Temple and Lehmann bounds for a harmonic trap with a soft Coulomb centre in the s wave

In the continuum in three dimensions, H = −½∇² + V(r) (ħ = 1, unit mass), with V(r) = r²/2 + 2/√(1 + r²). Bound the lowest level E with ℓ = 0, using N-term polynomials in r times r e^(−1.25r) or in r² times r e^(−0.4r²) as reduced radial functions. Errors are relative to the kinetic energy.

Bounds are rounded outwards (lower ones down, upper ones up), and Temple's parameter ρ is rounded down. Errors and the gap come from the printed numbers.

Temple's bound, E ≥ ⟨H⟩ − σ²/(ρ − ⟨H⟩) with σ² = ⟨H²⟩ − ⟨H⟩², follows from (H − E)(H − ρ) ≥ 0. It needs a ρ above ⟨H⟩ and no higher than the rest of this sector's spectrum. Interval arithmetic shows V ≥ 1.266 + 0.406802r². That harmonic potential, a constant plus ½[b²r²] with b = 0.902, adds ½[b(4n + 3)] to that constant for n nodes. It therefore has its second level at 1.266 + ½[0.902·7] ≈ 4.423, so take ρ = 4.423. For reference, node counting gives 2.82193211 < E < 2.82193212, with a kinetic energy near 0.603. The tables give the N-term Ritz upper bound, that state's variance and Temple bound, and Lehmann's lower bound. Brackets give errors from the middle of the node count's interval.

For u = r e^(−1.25r), Hu/u = 1.25/r − 0.78125 + 0.5r² + 2/√(1 + r²). ⟨1/r⟩ = 5/4 = 1.25, ⟨r²⟩ = 1.92 and ⟨1/√(1 + r²)⟩ ≈ 0.675038, so ⟨H⟩ ≈ 3.09133. The square is 1.5625/r² − 1.953125/r + 0.6103515625 + 1.25r − 0.78125r² + 0.25r⁴ + 5/(r√(1 + r²)) − 3.125/√(1 + r²) + 2r²/√(1 + r²) + 4/(1 + r²), so ⟨H²⟩ ≈ 4.8828 − 2.4414 + 0.6104 + 1.5000 − 1.5000 + 2.3040 + 4.9466 − 2.1095 + 1.8864 + 1.9530 ≈ 12.032 and σ² ≈ 2.476. Temple subtracts 2.476/1.332 ≈ 1.859.
With u normalized and ru added, the matrices of 1, H and H² are S ≈ [[1, 1.2], [1.2, 1.92]], H ≈ [[3.09133, 3.61049], [3.61049, 6.99441]] and G ≈ [[12.0323, 11.1498], [11.1498, 32.424]]. From the unrounded entries, Ritz's equation is λ² − 8.88454λ + 17.8883 ≈ 0. Lehmann's bound, the best Temple bound in the span, is the root below ρ of det(G − ρH − λ(H − ρS)), here λ² − 17.9321λ + 28.9807 ≈ 0.
N | Ritz | its σ² | its Temple bound | Lehmann
1 | 3.092 (45%) | 2.476 | 1.23 (264%) | 1.23 (264%)
2 | 3.084 (43%) | 2.122 | 1.49 (221%) | 1.79 (171%)
3 | 2.887 (11%) | 0.552 | 2.527 (49%) | 2.661 (27%)
4 | 2.848 (4.3%) | 0.607 | 2.462 (60%) | 2.733 (15%)
6 | 2.8316 (1.6%) | 0.175 | 2.721 (17%) | 2.787 (5.8%)
8 | 2.8240 (0.34%) | 0.110 | 2.755 (11%) | 2.809 (2.1%)
At N = 8 (1.7 s), the Ritz state's innermost 1% of probability carries 82% of σ², and its outermost 1% carries 6%.

For u = r e^(−0.4r²), Hu/u = 1.2 + 0.18r² + 2/√(1 + r²). ⟨r²⟩ = 15/8 = 1.875 and ⟨1/√(1 + r²)⟩ ≈ 0.6443038, so ⟨H⟩ ≈ 2.8261076. The square is 1.44 + 0.432r² + 0.0324r⁴ + 4.8/√(1 + r²) + 0.72r²/√(1 + r²) + 4/(1 + r²), so ⟨H²⟩ ≈ 1.44000 + 0.81000 + 0.18984 + 3.09266 + 0.72008 + 1.75058 ≈ 8.00316 and σ² ≈ 0.01628. Temple subtracts 0.01628/1.597 ≈ 0.01019.
Adding r²u gives S ≈ [[1, 1.875], [1.875, 5.85938]], H ≈ [[2.82611, 5.30491], [5.30491, 20.812]] and G ≈ [[8.00316, 15.0712], [15.0712, 78.8152]]. From the unrounded entries, Ritz's equation is λ² − 7.4571951λ + 13.087936 ≈ 0. Lehmann's is λ² − 7.791536λ + 14.01155 ≈ 0.
N | Ritz | its σ² | its Temple bound | Lehmann
1 | 2.8262 (0.71%) | 0.0163 | 2.8159 (1.0%) | 2.8159 (1.0%)
2 | 2.8261 (0.69%) | 0.0162 | 2.8159 (1.0%) | 2.8162 (0.95%)
3 | 2.82294 (0.17%) | 0.00562 | 2.8194 (0.42%) | 2.8196 (0.39%)
4 | 2.822135 (0.034%) | 0.00152 | 2.82118 (0.12%) | 2.82123 (0.12%)
6 | 2.821948 (0.0026%) | 0.000173 | 2.821839 (0.015%) | 2.821841 (0.015%)
8 | 2.8219344 (0.00038%) | 0.0000335 | 2.821913 (0.0032%) | 2.821913 (0.0032%)
At N = 8 (1.6 s), the Ritz state's innermost 1% of probability carries 16% of σ², and its outermost 1% carries 29%. The node count's ρ = 4.6 would take Lehmann's bound to 2.821916 (0.0027%).

With ρ = 4.423, the tables give at best 2.821913 ≤ E ≤ 2.8219344, a gap of 0.0035%.